The best order of 6 unequal inverse-square repellers in a quartic well

6 classical particles move on the x axis: 4 of kind A (charge q = 3, trap energy 0.75x⁴) and 2 of kind B (charge q = 4, trap energy x⁴). A pair at distance r adds qq′/r². Find the order in the ground state, and enclose its energy E₀.

Bounds, including the cost of other orders, are rounded outwards (lower ones down, upper ones up), and the closest rival's energy down and its slack up. Percentages come from the printed bounds.

In a fixed order each pair energy is convex in x′ − x, so it lies above its tangent at trial positions, a constant force 2qq′/r³. The particles then decouple. With G the net force on one from the others, minimizing qx⁴/4 − Gx gives E ≥ E_trial − Σ [qx⁴/4 − Gx + ¾(G⁴/q)^(1/3)] for that whole order. Take ABAABA at −2.256, −1.326, −0.421, 0.421, 1.326, 2.256. For each later particle, a row gives the distance, the pair energy and the force on that particle.
A₁ | 0.93, 13.874436, 29.8375 | 1.835, 2.672824, 2.9132 | 2.677, 1.255873, 0.9383 | 3.582, 0.935255, 0.5222 | 4.512, 0.442084, 0.196
B₂ | 0.905, 14.651567, 32.3792 | 1.747, 3.931836, 4.5012 | 2.652, 2.274956, 1.7157 | 3.582, 0.935255, 0.5222
A₃ | 0.842, 12.69458, 30.1534 | 1.747, 3.931836, 4.5012 | 2.677, 1.255873, 0.9383
A₄ | 0.905, 14.651567, 32.3792 | 1.835, 2.672824, 2.9132
B₅ | 0.93, 13.874436, 29.8375
particle | G | qx³ | slack
A₁ | −34.4072 | −34.446 | 1.64×10⁻⁵
B₂ | −9.2808 | −9.3259 | 4.82×10⁻⁵
A₃ | −0.3005 | −0.2239 | 0.00172
A₄ | 0.3005 | 0.2239 | 0.00172
B₅ | 9.2808 | 9.3259 | 4.82×10⁻⁵
A₆ | 34.4072 | 34.446 | 1.64×10⁻⁵
The rows' pair energies sum to 19.180472 + 21.793614 + 17.882289 + 17.324391 + 13.874436, and the trap adds 45.085256. The minimum for ABAABA is therefore in [135.1368, 135.1405].

trial for ABAABA | lower | upper | gap/E₀
equal spacing 0.9 from −2.25, matched to the equilibrium | 116 | 136 | 15%
equilibrium rounded to 0.1 | 126.4 | 135.9 | 7.0%
equilibrium rounded to 0.01 | 134.84 | 135.15 | 0.23%
equilibrium rounded to 0.001 | 135.1368 | 135.1405 | 0.0027%

The closest rival, AABABA, taken at −2.264, −1.408, −0.505, 0.412, 1.321, 2.252, has the unbalanced forces 0.05, −0.057, −0.006, −0.003, −0.051, 0.076, so it can't go below its energy less its slack, 135.257 − 0.001 = 135.256. Certifying all 9 orders (up to reflection) at their equilibria, in interval arithmetic, took 0.01 s.
rank | order | spacings | E, at least
1 | ABAABA | 0.93, 0.90, 0.84, 0.90, 0.93 | 135.1404
2 | AABABA | 0.86, 0.90, 0.92, 0.91, 0.93 | 135.257
3 | AAABBA | 0.85, 0.83, 0.92, 0.98, 0.93 | 135.395
4 | AABBAA | 0.86, 0.91, 1.00, 0.91, 0.86 | 135.457
5 | ABAAAB | 0.93, 0.90, 0.84, 0.83, 0.91 | 136.26
6 | AAAABB | 0.85, 0.82, 0.84, 0.90, 0.99 | 136.35
7 | AABAAB | 0.85, 0.90, 0.91, 0.83, 0.91 | 136.36
8 | AAABAB | 0.85, 0.83, 0.91, 0.90, 0.91 | 136.42
9 | BAAAAB | 0.91, 0.82, 0.83, 0.82, 0.91 | 137.42
The first equilibrium's energy is at most 135.1405. So 135.1404 ≤ E₀ ≤ 135.1405, and the ground state is ABAABA. Any inequivalent order costs at least 0.11 more, about 0.081% of E₀.